Ground state of a quantum graph with one independent loop and six Dirichlet ends

The wires are AB, BC, BD, BE, CF, FG, FI, GH, GJ, HK, JK, AO, AO, CO, HO, JO, KO of length 1. On each, the Hamiltonian is −d²/dx². At an end marked O, ψ = 0. At the vertices A to K, ψ is continuous and its outgoing slopes add up to zero. Bound the lowest level λ₁.

Bounds are rounded outwards (lower ones down, upper ones up), and the tabulated energies are rounded up. Gaps come from the printed bounds.

The total length is 17, and cutting BD, BE or FI would isolate a part from O, so rearrangement onto an interval with one free end gives λ₁ ≥ π²/1156 ≥ 0.00853.

The torsion function w solves −w″ = 1. Its vertex values, named after the vertices, obey Σ(own − neighbour's)/ℓ = Σℓ/2, summed over a vertex's wires, of lengths ℓ:

6A − 2B = 3
−A + 4B − C − D − E = 2
−2B + 6C − 2F = 3
−2B + 2D = 1
−2B + 2E = 1
−2C + 6F − 2G − 2I = 3
−2F + 6G − 2H − 2J = 3
−2G + 6H − 2K = 3
−2F + 2I = 1
−2G + 6J − 2K = 3
−2H − 2J + 6K = 3

So (A, B, C, D, E, F, G, H, I, J, K) = (251, 552, 451, 619, 619, 600, 481, 321, 667, 321, 281)/134.

wire | ℓ | w, with x from the first end | maximum | ∫w | ∫w²
AB | 1 | 251/134 + 184x/67 − x²/2 | 4.119 at B | 3.0796 | 9.91
BC | 1 | 276/67 − 17x/67 − x²/2 | 4.119 at B | 3.8259 | 14.69
BD | 1 | 276/67 + x − x²/2 | 4.619 at D | 4.4527 | 19.85
BE | 1 | 276/67 + x − x²/2 | 4.619 at E | 4.4527 | 19.85
CF | 1 | 451/134 + 108x/67 − x²/2 | 4.478 at F | 4.0050 | 16.14
FG | 1 | 300/67 − 26x/67 − x²/2 | 4.478 at F | 4.1169 | 17.02
FI | 1 | 300/67 + x − x²/2 | 4.978 at I | 4.8109 | 23.17
GH | 1 | 481/134 − 93x/134 − x²/2 | 3.590 at G | 3.0759 | 9.58
GJ | 1 | 481/134 − 93x/134 − x²/2 | 3.590 at G | 3.0759 | 9.58
HK | 1 | 321/134 + 27x/134 − x²/2 | 2.416 at x = 27/134 | 2.3296 | 5.44
JK | 1 | 321/134 + 27x/134 − x²/2 | 2.416 at x = 27/134 | 2.3296 | 5.44
AO | 1 | 251/134 − 92x/67 − x²/2 | 1.873 at A | 1.0199 | 1.33
AO | 1 | 251/134 − 92x/67 − x²/2 | 1.873 at A | 1.0199 | 1.33
CO | 1 | 451/134 − 192x/67 − x²/2 | 3.366 at C | 1.7662 | 4.06
HO | 1 | 321/134 − 127x/67 − x²/2 | 2.396 at H | 1.2811 | 2.12
JO | 1 | 321/134 − 127x/67 − x²/2 | 2.396 at J | 1.2811 | 2.12
KO | 1 | 281/134 − 107x/67 − x²/2 | 2.097 at K | 1.1318 | 1.65

For a positive function, the least value of −w″/w is a lower bound (Barta), so λ₁ ≥ 1/max w ≥ 0.2008. As a trial state, w gives λ₁ ≤ ∫w/∫w² ≈ 47.05/163.3, at most 0.2882.

Grounding one more vertex (ψ = 0 there) gives a lowest level of at most λ₂. The new torsion function peaks at 79/17 for A, 23/6 for B, 64/23 for C, 4.405 for D, 4.405 for E, 7/2 for F, 77/19 for G, 4.406 for H, 4.031 for I, 4.406 for J and 4.490 for K. With C grounded it has A = 6/5, B = 21/10, D = 13/5, E = 13/5, F = 105/46, G = 59/23, H = 45/23, I = 64/23, J = 45/23, K = 83/46 and peaks at I, so Barta gives λ₂ ≥ 0.359.

With more digits, the energy of w is 47.055/163.28 ≈ 0.2882, and its variance is 17/163.28 − 0.2882² ≈ 0.02106. Temple's bound is 0.2882 − 0.02106/(0.359 − 0.2882), which leaves nothing. Each further step solves −v″ = w and replaces w by v. The table gives its energy and variance, and Temple's bound both with λ₂ ≥ 0.359 and with λ₂ ≥ 0.477, which an exact count of levels proves.

step | upper | variance | lower, with 0.359 | with 0.477 | smaller gap/upper | time so far
1 | 0.2882 | 0.02106 | no bound | 0.1766 | 39% | <1 ms
2 | 0.27692 | 0.00066 | 0.2688 | 0.2736 | 1.2% | 2 ms
3 | 0.27570 | 0.00010 | 0.27449 | 0.27520 | 0.18% | 4 ms
4 | 0.27544 | 2.5×10⁻⁵ | 0.27514 | 0.27531 | 0.047% | 7 ms